Is there a gap in a qutrit chain with the moves 01 ↔ 10 and 12 ↔ 21?

Each site of an infinite chain has the states |0⟩, |1⟩, |2⟩, and H = Σhᵢ, where hᵢ acts on 2 consecutive sites as P₁ + 3P₂ + P₃, with orthogonal projectors on
P₁: |01⟩ − 2|10⟩
P₂: |12⟩ − |21⟩
P₃: the span of |11⟩, |22⟩
Bound Δ, the infimum of the positive spectrum over all finite defects and domain walls between zero-energy states.

All bounds are rounded outwards (lower ones down, upper ones up). The percentage width comes from the printed bounds, as does the percentage after “at least”, which is rounded down.

The moves conserve the counts N(1) and N(2). Up to period 3, the repeating patterns on which no term acts are 0, 02 and 002.

Upper bounds. H maps a finite defect in such patterns only to other shapes and positions of it, and any positive level among these is at least Δ (z is the Bloch phase per step, tried at ±1). A search of hundreds of defects for low levels gave these examples:
- …000 1 000… only hops, in steps of 1. On it 5H = 5 − 2z − 2z⁻¹. At z = 1 this is 1/5.
- …0202 1 0202… and …2020 1 2020… form a closed class, which travels in steps of 2. On it 10H = [[23,−15−4z⁻¹], [−15−4z,17]]. At z = 1 the lowest level is (20 − √370)/10 ≤ 0.0764616.

On 3 sites, h₁+h₂ splits the strings on which it acts into connected classes:
001 010 100: [[1,−2,0], [−2,5,−2], [0,−2,4]]/5, eigenvalues 0, 3/5, 7/5
011 101 110: [[6,−2,0], [−2,5,−2], [0,−2,9]]/5, eigenvalues 3/5, 7/5, 2
012 021 102: [[17,−15,−4], [−15,15,0], [−4,0,8]]/10, characteristic polynomial x(10x² − 40x + 27), eigenvalues 0, (20 − √130)/10, (20 + √130)/10
022 (and 1 more with this spectrum): 1
111 (and 1 more with this spectrum): 2
112 121 211 (and 1 more with this spectrum): [[5,−3,0], [−3,6,−3], [0,−3,5]]/2, characteristic polynomial (2x − 5)(2x² − 11x + 6), eigenvalues (11 − √73)/4, 5/2, (11 + √73)/4
120 201 210: [[15,0,−15], [0,2,−4], [−15,−4,23]]/10, characteristic polynomial x(5x² − 20x + 9), eigenvalues 0, (10 − √55)/5, (10 + √55)/5

A short certificate, checked exactly, is M = 0.57{h₁,h₂} + 0.43{h₂,h₃} + {h₁,h₃} + ΣᵢΣ_P aᵢ(P) g(P) Pᵢ ≥ 0, where h = Σg(P) P:
projector | g | a₁, a₂, a₃ | g − Σa
P₁ | 1 | 0.2, 0.49, 0.25 | 0.06
P₂ | 3 | 1.1, 1.4, 0.44 | 0.06
P₃ | 1 | 0.2, 0.4, 0.34 | 0.06
The anticommutators have total weight 1 at each distance up to 2, as in H², and farther terms commute and have products ≥ 0. So the translates of M add up to at most H² − 0.06H, and Δ ≥ 0.06.

Lower bounds. Let εₘ be the least nonzero level of m consecutive terms with open ends. Terms more than 1 apart commute, so their products are ≥ 0, and ‖h‖ ≤ 3. Squaring the block and adding its translates, as Knabe did, then gives Δ ≥ (mεₘ − 3)/(m − 1), which no length below makes positive. More flexibly, a semidefinite program makes Σᵢⱼhᵢhⱼ/(m − |i − j|) − γΣhᵢ/m + Y⊗1 − 1⊗Y ≥ 0 on the block, where Y acts on the excited states of m − 1 terms, within each class of strings that they connect. Over all translates Y cancels and only distant products are missing, so H² ≥ γH and Δ ≥ γ.
m | largest matrix | εₘ ≥ | in the class of | unknowns in Y | γ | seconds
2 | 3 | 0.5167 | 120 | 4 | none | 0.02
3 | 6 | 0.3179 | 1200 | 31 | 0.0764615 | 0.09
4 | 10 | 0.2582 | 12000 | – | not run | 0.04
5 | 20 | 0.1989 | 120200 | – | not run | 0.08
6 | 35 | 0.1721 | 1202000 | – | not run | 0.2
7 | 70 | 0.1508 | 12020200 | – | not run | 0.6

What mattered at m = 3. Each version of that inequality is limited by a worst block state (uncertified), whose products at distance 0, 1, … add up to about the best γ, in units of its energy. With Y = 0 it has 18, 65, 17% of its energy on successive terms, whereas Y forces equal shares.
version | % of its energy in the leading parts of h | products by distance | γ
Y = 0 | P₁: 82, P₂: 18 | 1.351, −1.515, ≈0 | none
no products beyond distance 1 | P₃: 86, P₂: 14 | 1.286, −1.286 | none
full | P₁: 76, P₂: 24 | 1.4801, −1.4037, ≈0 | 0.0764615

So 0.0764615 ≤ Δ ≤ 0.0764616, a width of under 0.001% of the upper bound. The level ε₇ exceeds Δ by at least 97%.